Bounds on the magnetization curve of the spin-1/2 Heisenberg antiferromagnet on the simplex-decorated square-octagon lattice, J = (1/2, 1/4, 1, 1)

Spins 1/2 sit on the infinite square-octagon lattice with every site replaced by a fully connected group of sites, one for each of its bonds. Its 2D cell has twelve sites (A1 to A4, B1 to B8), and A4(0,−1) is A4 shifted by (0,−1) cells. Each cell's 18 bonds form four symmetry classes:
class 1, J₁ = 1/2: A1–B1, A1–B3, A2–B2, A2–B4, A3–B6, A3–B8, A4–B5, A4–B7 (making three-site paths)
class 2, J₂ = 1/4: B1–B3, B2–B4, B5–B7, B6–B8 (making dimers)
class 3, J₃ = 1: B1–B2, B3–B6, B4–B5, B7–B8 (making dimers)
class 4, J₄ = 1: A1–A4(0,−1), A2–A3(1,0) (making dimers)
H = Σ J Sᵢ·Sⱼ − h Σ Sᶻᵢ counts each bond once, with ħ = 1. Bound the ground-state energy per site e at every h ≥ 0, and the field h* at which all spins become polarized.

Decimal bounds and ranges are rounded outwards (lower ends down, upper ends up). Gaps and the trial energy's size come from the rounded bounds.

Let c₁, c₂, c₃, c₄ be the mean of ⟨S·S⟩ over each class, and m that of ⟨Sᶻ⟩, which by site letter is m = (1/3)m(A) + (2/3)m(B). Then e = (1/3)c₁ + (1/12)c₂ + (1/3)c₃ + (1/6)c₄ − hm. A piece with total spin T has Tᶻ ≤ T, so any rising line under its levels, plotted against T, is an operator inequality in Tᶻ. Averaged over the piece's symmetry copies, it holds for these means in any state. S₁, S₂, … are a piece's spins as listed, and a sum of spins shares its letter with its quantum number.

The bond A1–B1 has levels −3/4, 1/4 at T = 0, 1, so c₁ ≥ max[−3/4, m(A) + m(B) − 3/4].
The bond B1–B3 likewise gives c₂ ≥ max[−3/4, 2m(B) − 3/4].
The bond B1–B2 likewise gives c₃ ≥ max[−3/4, 2m(B) − 3/4].
The bond A1–A4(0,−1) likewise gives c₄ ≥ max[−3/4, 2m(A) − 3/4].
(a) On the triangle {A1, B1, B3}, T = S₁+S₂+S₃ gives S₁·S₂ + S₁·S₃ + S₂·S₃ = (1/2)T(T+1) − 9/8. Its lowest level for each T is −3/4, 3/4 at T = 1/2, 3/2, and Tᶻ averages to m(A) + 2m(B). So
  2c₁ + c₂ ≥ max[−3/4, (3/2)m(A) + 3m(B) − 3/2].
(b) On the tailed triangle {A1, A4(0,−1), B1, B3}, K = S₃+S₄, L = S₂+K and T = S₁+L give 2S₁·L + S₃·S₄ = T(T+1) − L(L+1) + (1/2)K(K+1) − 3/2. Its lowest level for each T is −9/4, −9/4, 7/4 at T = 0, 1, 2, and Tᶻ averages to 2m(A) + 2m(B). So
  4c₁ + c₂ + 2c₄ ≥ max[−9/4, 8m(A) + 8m(B) − 25/4].
(c) On the two-arm star {B1, A1, B2}, K = S₂+S₃ and T = S₁+K give S₁·K = (1/2)T(T+1) − (1/2)K(K+1) − 3/8. Its lowest level for each T is −1, 1/2 at T = 1/2, 3/2, and Tᶻ averages to m(A) + 2m(B). So
  c₁ + c₃ ≥ max[−1, (3/2)m(A) + 3m(B) − 7/4].

Minimizing e under these, with c₁ ≤ 1/4, c₂ ≤ 1/4, c₃ ≤ 1/4, c₄ ≤ 1/4, |m(A)| ≤ 1/2 and |m(B)| ≤ 1/2, gives a broken line:
h | optimal c₁, c₂, c₃, c₄ | optimal m(A), m(B) | e ≥
0 to 2/3 | −1/4, −1/4, −3/4, −1/2 | 1/8, 0 | −7/16 − (1/24)h
2/3 to 6/5 | −7/16, 1/8, −9/16, −5/16 | 7/32, 3/32 | −3/8 − (13/96)h
6/5 to 3/2 | −2/5, 1/20, −9/20, −7/20 | 1/5, 3/20 | −27/80 − (1/6)h
3/2 to 7/4 | −7/20, 1/4, −3/20, −11/20 | 1/10, 3/10 | −19/80 − (7/30)h
above 7/4 | 1/4, 1/4, 1/4, 1/4 | 1/2, 1/2 | 11/48 − (1/2)h
As e is concave in h, and its slope is at least −1/2, only the corners need proof, each by a positive combination of the inequalities:
  h = 0: e = (1/3)c₃ + (1/12)(4c₁ + c₂ + 2c₄) ≥ −1/4 − 3/16 = −7/16
  h = 2/3: e = (2/9)(c₃ − 2m(B)) + (1/9)(c₄ − 2m(A)) + (1/18)(2c₁ + c₂) + (1/36)(4c₁ + c₂ + 2c₄) + (1/9)(c₁ + c₃) ≥ −1/6 − 1/12 − 1/24 − 1/16 − 1/9 = −67/144
  h = 6/5: e = (2/15)(c₁ − m(A) − m(B)) + (1/3)(c₃ − 2m(B)) + (2/15)(c₄ − 2m(A)) + (1/15)(2c₁ + c₂) + (1/60)(4c₁ + c₂ + 2c₄) ≥ −1/10 − 1/4 − 1/10 − 1/20 − 3/80 = −43/80
  h = 3/2: e = (2/15)(c₁ − m(A) − m(B)) + (1/3)(c₃ − 2m(B)) + (2/15)(c₄ − 2m(A)) + (1/30)(4c₁ + 2c₂ − 3m(A) − 6m(B)) + (1/60)(4c₁ + c₂ + 2c₄) ≥ −1/10 − 1/4 − 1/10 − 1/10 − 3/80 = −47/80
  h = 7/4: e = (1/12)(−c₂) + (1/3)(c₃ − 2m(B)) + (1/6)(c₄ − 2m(A)) + (1/12)(4c₁ + 2c₂ − 3m(A) − 6m(B)) ≥ −1/48 − 1/4 − 1/8 − 1/4 = −31/48

Trial states give upper bounds. In the cone state the spins have azimuth 0° at A1, 180° at A2, 180° at A3, 0° at A4, 180° at B1, 0° at B2, 180° at B3, 0° at B4, 180° at B5, 0° at B6, 180° at B7, 0° at B8, advancing by 180° and 180° per cell along the axes, and one polar angle θ. So e ≤ −(3/16) sin²θ + (11/48) cos²θ − (1/2)h cos θ, which is least at cos θ = (3/5)h, up to 1.
State 1 has each class-3 bond at its lowest level with T = Tᶻ = 0, and the other spins up: c₁ = 0, c₂ = 0, c₃ = −3/4, c₄ = 1/4 and m = 1/6, so e ≤ −5/24 − (1/6)h.
State 2 has each class-4 bond at its lowest level with T = Tᶻ = 0, and the other spins up: c₁ = 0, c₂ = 1/4, c₃ = 1/4, c₄ = −3/4 and m = 1/3, so e ≤ −1/48 − (1/3)h.
State 3 has all spins up: c₁ = 1/4, c₂ = 1/4, c₃ = 1/4, c₄ = 1/4 and m = 1/2, so e ≤ 11/48 − (1/2)h.

The pieces are added one at a time below. Gaps are relative to 0.208, the size of the trial energy at h = 0. The last column is what the inequalities allow once e is at most the trial energy, before that is rounded.
h | e ≥ from bonds | with (a) | with (b) | with (c) | e ≤ | gap | m over its saturated value
0 | −0.688 | −0.521 | −0.438 | −0.438 | −0.208 (state 1) | 111% | ≤ 0.50
0.25 | −0.688 | −0.521 | −0.459 | −0.448 | −0.250 (state 1) | 95% | ≤ 0.53
0.5 | −0.688 | −0.521 | −0.480 | −0.459 | −0.291 (state 1) | 81% | ≤ 0.57
0.75 | −0.688 | −0.521 | −0.500 | −0.477 | −0.333 (state 1) | 69% | ≤ 0.63
1 | −0.688 | −0.521 | −0.521 | −0.511 | −0.375 (state 1) | 65% | ≤ 0.73
1.25 | −0.688 | −0.563 | −0.546 | −0.546 | −0.437 (state 2) | 52% | ≤ 0.84
1.5 | −0.688 | −0.605 | −0.588 | −0.588 | −0.525 (cone) | 30% | 0.14 to 0.97

Above h = 7/4 the lower bound equals the polarized state's energy, so h* ≤ 7/4 = 1.75. The cone is lower than that state up to h = 5/3. Small tilts εu, with u = 2, −2, −2, 2, −1, 1, −1, 1, −1, 1, −1, 1 on A1, A2, A3, A4, B1, B2, B3, B4, B5, B6, B7, B8 and reversed with each step along the first or second axis, do better. As Σ(uᵢ − uⱼ)² is 72, 0, 16 and 32 by class, they change a cell's energy by ε²/2 times hΣSᵢuᵢ² − ΣJSᵢSⱼ(uᵢ − uⱼ)² = 12h − 21, which is negative for h < 7/4. So h* = 7/4 exactly.